A lower bound worked in full for NCCHS with C1–C2 at 2.1 Å, (4e, 4o)

The model geometry is planar Cs, with these bond lengths in Å: C1–S 1.61; C1–C2 1.43; C2–N 1.16; C1–H 1.10. Angles: C1–C2–N 180°, S–C1–C2 124°, H–C1–C2 114°. From there C1–C2 is set to 2.1 Å, the pieces moving rigidly. H is the Coulomb Hamiltonian of 4 electrons in the 4 natural orbitals of a ¹A′ CASSCF/cc-pVDZ solution, with 16 inner orbitals (14 a′, 2 a″) kept full.

Orbitals (Cs labels; main atomic weights):
1 (a′): σ(C1–C2); C2 2p 34%, C1 2p 30%, C2 2s 25%
2 (a″): π(C1–S); S 3p 55%, C1 2p 44%
3 (a″): π*(C1–S); C1 2p 55%, S 3p 45%
4 (a′): σ*(C1–C2); C1 2p 41%, C2 2s 19%, C2 2p 18%

With E_pq = Σ_σ a†_pσ a_qσ, and leaving out the constant energy of the nuclei and inner orbitals, H = Σ h_pq E_pq + ½ Σ (pq|rs)(E_pq E_rs − δ_qr E_ps). The integrals below, rounded to whole millihartrees (mEh), define this finite model, whose lower bounds say nothing about the continuum. Those not related to them by permutation symmetry are zero.
h₁₁ = −1682, h₂₂ = −1442, h₃₃ = −1258, h₄₄ = −1373, h₁₄ = −89, h₂₃ = 162
(11|11) = 538, (22|22) = 417, (33|33) = 443, (44|44) = 546, (11|22) = 280, (11|33) = 305, (11|44) = 519, (22|33) = 416, (22|44) = 322, (33|44) = 356
(12|12) = 7, (13|13) = 11, (14|14) = 164, (23|23) = 129, (24|24) = 10, (34|34) = 19
(11|14) = −46, (11|23) = −83, (12|13) = −8, (12|24) = 8, (12|34) = −10, (13|24) = −9, (13|34) = 14, (14|22) = 77, (14|23) = −40, (14|33) = 94, (14|44) = 6, (22|23) = −12, (23|33) = −40, (23|44) = −100, (24|34) = −12

Enclose its lowest singlet energy E by a trial state and a certificate short enough to check.

Energy bounds are rounded outwards (lower ones down, upper ones up), and floors on eigenvalues and the certificate's constant are rounded down. Gaps come from the printed energies.

The determinant Φ with occupations |2200⟩ has E₀ = 2h₁₁ + 2h₂₂ + (11|11) + (22|22) + 4(11|22) − 2(12|12) = −4187. These orthogonal functions have its spin:
E₄₁²Φ/2, with coupling to Φ (14|14) = 164, lies −2h₁₁ + 2h₄₄ − (11|11) + (44|44) − 4(11|22) + 4(22|44) + 2(12|12) − 2(24|24) = 788 above it
E₃₂²Φ/2, with coupling to Φ (23|23) = 129, lies −2h₂₂ + 2h₃₃ − (22|22) + (33|33) − 4(11|22) + 4(11|33) + 2(12|12) − 2(13|13) = 486 above it
E₃₁²E₄₂²Φ/4, with coupling to Φ 0
E₃₂E₄₁Φ, with squared norm 4 and coupling to Φ −2(13|24) + 4(14|23) = −142
On Φ and these, H − E₀ has the lower triangle [0; 164, 788; 129, 0, 486; 0, 129, 164, 1300; −142, −140, −140, −142, 3598]. The coefficients 1, −0.2, −0.24, 0.05, 0.02 give E ≤ −4187 − 73.3332/1.1017 ≤ −4253.56. Full CI, which is numerically exact, gives E ≤ −4255.034, so the correlation energy E₀ − E is 68.034 mEh.

On 4 electrons, H is a sum over pairs of K = (h + h′)/3 + v, where h and h′ act on the pair's two electrons and v is their repulsion. A singlet has on average 3 singlet and 3 triplet pairs. Each costs at least K's lowest eigenvalue for its spin (the D condition). The normalized pair 11 has 2×(−1682)/3 + 538 = −583.3, and 12 has (−1682 − 1442)/3 + 280 ± 7. Here are K's blocks, as rounded lower triangles, each with a floor on its eigenvalues that was proved by exact elimination.
Singlet 11, 14, 22, 23, 33, 44: [−583.3; −107.0, −335.3; 7.0, 11.3, −544.3; −11.3, −19.0, 59.4, −355.0; 11.0, 19.8, 129.0, 19.8, −395.7; 164.0, −33.5, 10.0, −17.0, 19.0, −369.3] ≥ −690.6
Singlet 12, 13, 24, 34: [−754.3; −37.0, −664.0; 55.3, −50.0, −606.3; −49.0, 78.3, −58.0, −502.0] ≥ −778.0
Triplet 12, 13, 24, 34: [−768.3; −21.0, −686.0; −39.3, 30.0, −626.3; 31.0, −50.3, −34.0, −540.0] ≥ −781.5
Triplet 14, 23: [−663.3; −1.0, −613.0] ≥ −663.4
So E ≥ −3×778.0 − 3×781.5 = −4678.5, a gap of 622% of the correlation energy.

Holes give the Q condition. The full shell has the Fock elements F₁₁ = −1682 + 538 + 2×280 − 7 + 2×305 − 11 + 2×519 − 164 = 882, F₂₂ = −1442 + 417 + 2×280 − 7 + 2×416 − 129 + 2×322 − 10 = 865, F₃₃ = −1258 + 443 + 2×305 − 11 + 2×416 − 129 + 2×356 − 19 = 1180, F₄₄ = −1373 + 546 + 2×519 − 164 + 2×322 − 10 + 2×356 − 19 = 1374, F₁₄ = 191 and F₂₃ = −236, and the energy tr(h + F) = −1454. Its 4 holes have −F for h and the same repulsion, and form 3 singlet and 3 triplet pairs.
Singlet 11, 14, 22, 23, 33, 44: [−50.0; −155.1, −69.0; 7.0, 11.3, −159.7; −11.3, −19.0, 94.3, −136.7; 11.0, 19.8, 129.0, 54.7, −343.7; 164.0, −81.6, 10.0, −17.0, 19.0, −370.0] ≥ −444.5
Singlet 12, 13, 24, 34: [−295.3; −12.3, −371.3; 21.3, −50.0, −414.3; −49.0, 44.3, −33.3, −476.3] ≥ −503.4
Triplet 12, 13, 24, 34: [−309.3; 3.7, −393.3; −5.3, 30.0, −434.3; 31.0, −16.3, −9.3, −514.3] ≥ −521.4
Triplet 14, 23: [−397.0; −1.0, −394.7] ≥ −397.4
So E ≥ −1454 − 3×503.4 − 3×521.4 = −4528.4, a gap of 402%.

Subtracting squares first does better. Let γ_pq = ⟨E_pq⟩ and Γ_pq,rs = Σ_στ ⟨a†_pσ a†_qτ a_sτ a_rσ⟩ = Γ_qp,sr = Γ_rs,pq in a real state, so that ⟨H⟩ = Σ h_pq γ_pq + ½ Σ (pr|qs) Γ_pq,rs. ‖B‖² is ⟨B†B⟩ summed over any spin components, P†_pq = a†_p↑a†_q↓ + a†_q↑a†_p↓ (one term if p = q), and σ_pq = a†_p σ a_q with Pauli's matrices.
s₁ = ‖P†₁₁ − 0.59P†₁₄ + 0.19P†₄₄‖² = 1.7323 − 1.3481γ₁₁ − 0.3842γ₄₄ + 1.4042γ₁₄ + 0.5Γ₁₁,₁₁ + 0.3481Γ₁₄,₁₄ + 0.3481Γ₁₄,₄₁ + 0.01805Γ₄₄,₄₄ − 1.18Γ₁₁,₁₄ + 0.19Γ₁₁,₄₄ − 0.2242Γ₁₄,₄₄
s₂ = ‖P†₂₂ + 0.32P†₂₃ + 0.24P†₃₃‖² = 1.2624 − 1.1024γ₂₂ − 0.16γ₃₃ − 0.7936γ₂₃ + 0.5Γ₂₂,₂₂ + 0.1024Γ₂₃,₂₃ + 0.1024Γ₂₃,₃₂ + 0.0288Γ₃₃,₃₃ + 0.64Γ₂₂,₂₃ + 0.24Γ₂₂,₃₃ + 0.1536Γ₂₃,₃₃
s₃ = ‖E₁₄ + 0.2E₄₁ + 0.11E₃₃ − 0.1E₃₂‖² = 0.04γ₁₁ + 0.01γ₂₂ + 0.0121γ₃₃ + γ₄₄ − 0.022γ₂₃ + 1.04Γ₁₄,₄₁ + 0.01Γ₂₃,₃₂ + 0.0121Γ₃₃,₃₃ + 0.4Γ₁₁,₄₄ − 0.2Γ₁₂,₄₃ − 0.04Γ₁₃,₄₂ + 0.264Γ₁₃,₄₃ − 0.022Γ₂₃,₃₃
s₄ = ‖E₂₃ − 0.7E₁₄ + 0.31E₃₂ − 0.24E₄₁‖² = 0.0576γ₁₁ + 0.0961γ₂₂ + γ₃₃ + 0.49γ₄₄ + 0.5476Γ₁₄,₄₁ + 1.0961Γ₂₃,₃₂ + 0.336Γ₁₁,₄₄ − 0.914Γ₁₂,₄₃ − 1.5488Γ₁₃,₄₂ + 0.62Γ₂₂,₃₃
s₅ = ‖E₁₂ − 0.9E₁₃ − 0.86E₄₃‖² = γ₂₂ + 1.5496γ₃₃ − 1.8γ₂₃ + Γ₁₂,₂₁ + 0.81Γ₁₃,₃₁ + 0.7396Γ₃₄,₄₃ − 1.8Γ₁₂,₃₁ − 1.72Γ₁₃,₂₄ + 1.548Γ₁₃,₃₄
s₆ = ‖σ₁₄ − 0.22σ₂₃ − 0.22σ₄₁ + 0.1σ₃₂‖² = 0.1452γ₁₁ + 0.03γ₂₂ + 0.1452γ₃₃ + 3γ₄₄ − 2.0968Γ₁₄,₁₄ − 1.0484Γ₁₄,₄₁ − 0.1168Γ₂₃,₂₃ − 0.0584Γ₂₃,₃₂ + 1.32Γ₁₁,₄₄ − 0.5936Γ₁₂,₃₄ − 0.2968Γ₁₂,₄₃ + 0.968Γ₁₃,₂₄ + 0.484Γ₁₃,₄₂ + 0.132Γ₂₂,₃₃
s₇ = ‖E₂₄ + 0.41E₂₁‖² = 0.1681γ₁₁ + γ₄₄ + 0.82γ₁₄ + 0.1681Γ₁₂,₂₁ + Γ₂₄,₄₂ + 0.82Γ₁₂,₂₄
s₈ = ‖E₁₃ + 0.5E₁₂ − 0.46E₄₃‖² = 0.25γ₂₂ + 1.2116γ₃₃ + γ₂₃ + 0.25Γ₁₂,₂₁ + Γ₁₃,₃₁ + 0.2116Γ₃₄,₄₃ + Γ₁₂,₃₁ − 0.46Γ₁₃,₂₄ − 0.92Γ₁₃,₃₄
s₉ = ‖P†₁₁ + 0.22P†₄₄ + 0.18P†₂₂‖² = 1.0808 − γ₁₁ − 0.0324γ₂₂ − 0.0484γ₄₄ + 0.5Γ₁₁,₁₁ + 0.0162Γ₂₂,₂₂ + 0.0242Γ₄₄,₄₄ + 0.18Γ₁₁,₂₂ + 0.22Γ₁₁,₄₄ + 0.0396Γ₂₂,₄₄

In ⟨H⟩ − 186.3s₁ − 192.3s₂ − 105s₃ − 52s₄ − 14s₅ − 22s₆ − 15.3s₇ − 11s₈ − 17.8s₉, these coefficients change:
constant: −1.7323×186.3 − 1.2624×192.3 − 1.0808×17.8 ≥ −584.73
γ₁₁: −1682 + 1.3481×186.3 − 0.04×105 − 0.0576×52 − 0.1452×22 − 0.1681×15.3 + 17.8 ≈ −1426.01
γ₂₂: −1442 + 1.1024×192.3 − 0.01×105 − 0.0961×52 − 14 − 0.03×22 − 0.25×11 + 0.0324×17.8 ≈ −1252.89
γ₃₃: −1258 + 0.16×192.3 − 0.0121×105 − 52 − 1.5496×14 − 0.1452×22 − 1.2116×11 ≈ −1318.72
γ₄₄: −1373 + 0.3842×186.3 − 105 − 0.49×52 − 3×22 − 15.3 + 0.0484×17.8 ≈ −1512.34
γ₁₄: −178 − 1.4042×186.3 − 0.82×15.3 ≈ −452.15
γ₂₃: 324 + 0.7936×192.3 + 0.022×105 + 1.8×14 − 11 ≈ 493.12
Γ₁₁,₁₁: 269 − 0.5×186.3 − 0.5×17.8 = 166.95
Γ₁₂,₂₁: 7 − 14 − 0.1681×15.3 − 0.25×11 ≈ −12.32
Γ₁₃,₃₁: 11 − 0.81×14 − 11 = −11.34
Γ₁₄,₁₄: 519 − 0.3481×186.3 + 2.0968×22 ≈ 500.28
Γ₁₄,₄₁: 164 − 0.3481×186.3 − 1.04×105 − 0.5476×52 + 1.0484×22 ≈ −15.46
Γ₂₂,₂₂: 208.5 − 0.5×192.3 − 0.0162×17.8 ≈ 112.06
Γ₂₃,₂₃: 416 − 0.1024×192.3 + 0.1168×22 ≈ 398.88
Γ₂₃,₃₂: 129 − 0.1024×192.3 − 0.01×105 − 1.0961×52 + 0.0584×22 ≈ 52.55
Γ₂₄,₄₂: 10 − 15.3 = −5.3
Γ₃₃,₃₃: 221.5 − 0.0288×192.3 − 0.0121×105 ≈ 214.69
Γ₃₄,₄₃: 19 − 0.7396×14 − 0.2116×11 ≈ 6.32
Γ₄₄,₄₄: 273 − 0.01805×186.3 − 0.0242×17.8 ≈ 269.21
Γ₁₁,₁₄: −92 + 1.18×186.3 ≈ 127.83
Γ₁₁,₂₂: 7 − 0.18×17.8 ≈ 3.8
Γ₁₁,₄₄: 164 − 0.19×186.3 − 0.4×105 − 0.336×52 − 1.32×22 − 0.22×17.8 ≈ 36.18
Γ₁₂,₂₄: 16 − 0.82×15.3 ≈ 3.45
Γ₁₂,₃₁: −16 + 1.8×14 − 11 = −1.8
Γ₁₂,₃₄: −18 + 0.5936×22 ≈ −4.94
Γ₁₂,₄₃: −80 + 0.2×105 + 0.914×52 + 0.2968×22 ≈ −4.94
Γ₁₃,₂₄: −20 + 1.72×14 − 0.968×22 + 0.46×11 ≈ −12.16
Γ₁₃,₃₄: 28 − 1.548×14 + 0.92×11 ≈ 16.45
Γ₁₃,₄₂: −80 + 0.04×105 + 1.5488×52 − 0.484×22 ≈ −5.91
Γ₁₃,₄₃: 188 − 0.264×105 = 160.28
Γ₁₄,₄₄: 12 + 0.2242×186.3 ≈ 53.77
Γ₂₂,₂₃: −24 − 0.64×192.3 ≈ −147.07
Γ₂₂,₃₃: 129 − 0.24×192.3 − 0.62×52 − 0.132×22 ≈ 47.7
Γ₂₂,₄₄: 10 − 0.0396×17.8 ≈ 9.3
Γ₂₃,₃₃: −80 − 0.1536×192.3 + 0.022×105 ≈ −107.23
Sharing each, unrounded, among its equal moments gives new integrals, and a new K.
Singlet 11, 14, 22, 23, 33, 44: [−616.77; −16.18, −494.63; 3.80, 11.31, −611.14; −11.31, −19.00, 12.23, −405.78; 11.00, 19.80, 47.70, 40.41, −449.76; 36.18, −68.55, 9.30, −16.97, 19.00, −469.81] ≥ −625.93
Singlet 12, 13, 24, 34: [−625.29; −1.71, −621.25; 3.37, −9.03, −605.04; −4.94, 13.01, −29.81, −581.37] ≥ −625.93
Triplet 12, 13, 24, 34: [−600.64; 0.09, −598.57; 0.09, −3.12, −594.44; 0.00, 3.44, −5.81, −594.00] ≥ −600.68
Triplet 14, 23: [−463.71; −1.00, −510.87] ≥ −510.90
So E ≥ −584.73 − 3×625.93 − 3×600.68 = −4264.56, a gap of 14%, and with the short trial state −4264.56 ≤ E ≤ −4253.56.

What each square buys, with the weights optimized afresh each time:
square | E ≥ with those up to it | E ≥ with all but it
s₁ | −4488 | −4451.2
s₂ | −4370.9 | −4378.3
s₃ | −4304.3 | −4287.1
s₄ | −4290.7 | −4301.2
s₅ | −4281.6 | −4283.5
s₆ | −4276.7 | −4273.7
s₇ | −4273.3 | −4270.6
s₈ | −4270.4 | −4273.1
s₉ | −4264.1 | −4270.4

A semidefinite program over all squares of aa, a†a† and a†a (DQG) certifies −4257.15 (a gap of 3.1%, in 0.04 s). Adding T1 and T2′, the sums of two squares of cubic operators whose three-electron terms cancel, gives −4255.137 (a gap of 0.15%, in 0.1 s).